Weighted clusters for the spin-1/2 Heisenberg model on the triangle-decorated Shastry–Sutherland lattice, J = (1, 1, 1, 1, 1)

Spins 1/2 sit on the infinite Shastry–Sutherland lattice with an extra site joined to both ends of every bond. Its 2D cell has 14 sites (A1 to A4, B1 to B8, C1, C2), and A2(0,1) is A2 shifted by (0,1) cells. Each cell's 30 bonds form five symmetry classes:
class 1, J₁ = 1: A1–A2, A1–A2(0,1), A1–A3, A1–A3(−1,0), A2–A4, A2–A4(−1,0), A3–A4, A3–A4(0,1) (original bonds, making a connected net)
class 2, J₂ = 1: A1–B2, A1–B3, A2–B1, A2–B5, A3–B7, A3–B8, A4–B4(1,0), A4–B6 (making three-site paths)
class 3, J₃ = 1: A1–B5, A1–B8, A2–B3(0,−1), A2–B4, A3–B2(1,0), A3–B6(0,1), A4–B1, A4–B7 (making three-site paths)
class 4, J₄ = 1: A1–A4(−1,1), A2–A3 (original bonds, making dimers)
class 5, J₅ = 1: A1–C2, A2–C1, A3–C1, A4–C2(1,−1) (making three-site paths)
H = Σ J Sᵢ·Sⱼ counts each bond once, with ħ = 1. Bound the ground-state energy per site, e.

Bounds are rounded outwards (lower ones down, upper ones up). Unless stated otherwise, gaps and percentages come from the printed numbers.

Let c₁, c₂, c₃, c₄, c₅ be the means of ⟨S·S⟩ over each class. Then e = (4/7)c₁ + (4/7)c₂ + (4/7)c₃ + (1/7)c₄ + (2/7)c₅. Adding angular momenta shows c₄ + 2c₅ ≥ −3/4 on a triangle (A1, C2, A4(−1,1)) and c₁ + c₂ + c₃ ≥ −3/4 on a triangle (A1, A2, B5). Multiplying by 1/7 and 4/7 and summing gives e ≥ −0.5358.

Any state bounds e from above. These repeat a unit along the given cell vectors, perhaps with commuting or disjoint gates on top, so that interval arithmetic can evaluate them on the infinite lattice.
optimized unit | repeated by | e ≤
28 unentangled spins | (1,0) (0,2) | −0.2664
14 spins with 30 commuting gates exp(−iθSᶻSᶻ), one a bond, in local axes | (1,0) (0,1) | −0.3599
one 14-site cluster | (1,0) (0,1) | −0.3793
two 14-site clusters joined by six 4-site gates | (1,1) (1,−1) | −0.4001

For Anderson's cluster bound, spread one cell's total couplings, 8 for c₁, 8 for c₂, 8 for c₃, 2 for c₄ and 4 for c₅, over the matching terms in a cluster, to make an operator W. Averaged over its symmetry copies, ⟨W⟩ = 14e in the ground state, so e ≥ λ/14 for its lowest eigenvalue λ. The weights can be tuned, and other terms added with weights that cancel over equivalent places, since neither changes that average. These are six of 47 clusters tried with tuned weights, each the best trade-off of bound and simplicity in its size range, except V, picked as a weaker contrast:
I, a class-2 bond with five of its nine neighbours: A1, B2, A3(−1,0), A4(−1,1), C2, B5, A2
II, a class-2 bond with seven of its nine neighbours: A1, B2, A3(−1,0), A4(−1,1), C2, B5, A2, A3, B8
III, A1 with its ten neighbours: A1, C2, A4(−1,1), A2(0,1), A3(−1,0), B2, B3, A2, A3, B5, B8
IV, A1 with its ten neighbours and two further sites: A1, C2, A4(−1,1), A2(0,1), A3(−1,0), B2, B3, A2, A3, B5, B8, B4(0,1), B6(−1,1)
V, C1 with its two neighbours and ten further sites: C1, A2, A3, A1, A4, B1, B5, B7, B8, A1(1,0), A1(0,−1), A4(−1,0), A4(0,1)
VI, a class-4 bond with ten of its 15 neighbours and four further sites: A1, A4(−1,1), A2(0,1), A3(−1,0), A2, A3, A2(−1,1), A3(−1,1), C1, C1(−1,1), B2, B3, B4(0,1), B6(−1,1), A4, A1(−1,1)

The table has certified lower bounds on e, with the number of free weights in brackets. The gap is from a row's best bound to the best trial state's energy, relative to that energy's magnitude, 0.4001.
cluster | sites | bonds by class | equal weights | tuned weights | added pair terms | added four-site terms | gap | seconds
I | 7 | 3+2+2+1+2 | −0.6408 | −0.4988 (5) | none free | −0.4986 (6) | 25% | 0.1
II | 9 | 4+3+3+2+2 | −0.5965 | −0.4771 (9) | −0.4765 (15) | −0.4758 (67) | 19% | 1
III | 11 | 6+4+4+2+2 | −0.5933 | −0.4263 (6) | −0.4263 (7) | −0.4255 (13) | 6.3% | 0.6
IV | 13 | 6+6+6+2+2 | −0.5285 | −0.4254 (8) | −0.4219 (14) | not run | 5.4% | 3
V | 13 | 8+4+4+3+2 | −0.6159 | −0.5002 (2) | none free | not run | 25% | 1
VI | 16 | 12+4+4+3+4 | −0.7085 | −0.5358 (3) | −0.5358 (5) | not run | 34% | 18
On IV, tuned weights close 80% of the gap from −0.5285 and added pair terms 2.7%. The 13 sites of IV beat the 16 of VI by 0.1139.

Number the sites of IV from 1 to 13. Each row's terms share its weight evenly.
for | terms | equal weight | mean in a ground state of that W | tuned weight
c₁ | 1–4, 1–5 | 8/3 | 0.047 | 3.858
c₁ | 1–8, 1–9 | 8/3 | 0.000 | 3.89
c₁ | 3–4, 3–5 | 8/3 | 0.047 | 0.252
c₂ | 1–6, 1–7 | 8/3 | −0.261 | 5.687
c₂ | 3–12, 3–13 | 8/3 | −0.261 | 0.211
c₂ | 8–10, 9–11 | 8/3 | −0.714 | 2.102
c₃ | 1–10, 1–11 | 8/3 | 0.000 | 5.657
c₃ | 4–7, 5–6 | 8/3 | −0.472 | 2.185
c₃ | 4–12, 5–13 | 8/3 | −0.472 | 0.158
c₄ | 1–3 | 1 | 0.192 | 1.918
c₄ | 8–9 | 1 | −0.179 | 0.082
c₅ | 1–2 | 2 | −0.463 | 2.877
c₅ | 2–3 | 2 | −0.463 | 1.123
Equal weights let c₃ be −0.472 on 4–12 but 0.000 on the equivalent 1–10. Tuning gives these two terms the weights 0.079 and 2.8, and both means become −0.276 in a mixture of the tuned W's lowest states. For total Sᶻ = 3/2, 5/2, 7/2, 9/2, 11/2, W's lowest levels are −5.9554, −5.9554, −5.9554, −5.9143, −5.6912, and no other sector goes below the least of them. With these rounded weights, interval Cholesky factorization proves W ≥ −5.9555, so e ≥ −0.4254.

That optimum still tells apart operators that the lattice makes equivalent. Added terms equalize the sets (a), (b) and (c) in turn, each the best of up to four tried, using four of the six further free weights.
set | added terms | mean just before its turn | weight
(a) | S·S on 2–6, 2–7 | 0.124 | 0.51
(a) | S·S on 2–12, 2–13 | 0.010 | −0.51
(b) | S·S on 1–12, 1–13 | 0.004 | −0.47
(b) | S·S on 3–6, 3–7 | 0.021 | 0.18
(b) | S·S on 8–11, 9–10 | 0.085 | 0.29
(c) | S·S on 6–13, 7–12 | 0.036 | −0.31
(c) | S·S on 10–11 | 0.132 | 0.31
The 13 earlier weights are now 3.96, 3.73, 0.31, 5.97, 0.17, 1.86, 5.67, 2.13, 0.2, 1.93, 0.07, 3.06, 0.94. With this rounding, W ≥ −5.9187, so e ≥ −0.4228, a gain of 0.0026. With unrounded weights, the three steps bring 37%, 29% and 34% of the gain. The table's −0.4219 comes from a separate certificate, with all 14 free weights tuned to seven decimals.

The best lower bound is the table's entry for IV with added pair terms, whose certificate isn't printed. So −0.4219 ≤ e ≤ −0.4001, which is 0.1337 to 0.1555 below the unentangled state's −0.2664.
uncertified mean | optimum of cluster IV | best trial state | difference × coefficient in e
c₁ | −0.0342 | 0.0639 | 0.0561
c₂ | −0.2764 | −0.3114 | −0.0200
c₃ | −0.2781 | −0.3122 | −0.0195
c₄ | −0.0055 | 0.0580 | 0.0091
c₅ | −0.2961 | −0.3102 | −0.0040
The last column adds up to 0.0217, which differs from cluster IV's gap of 0.0218 owing to rounding.

Retuning cluster IV, without added terms, at other values of J₄ gives these bounds, beside some of its uncertified means:
J₄ | e ≥ | c₄
0.25 | −0.4367 | 0.17
0.5 | −0.4311 | 0.14
0.75 | −0.4268 | 0.09
1.25 | −0.4280 | −0.13
1.5 | −0.4345 | −0.24
2 | −0.4568 | −0.37
Used as a trial state at another J₄, the original ground state has energy e + ((1/7)c₄)(J₄ − 1), which can't be below that row's bound. Since e ≤ −0.4001, J₄ = 2 gives c₄ ≥ (−0.4568 + 0.4001)/(1/7) ≥ −0.397.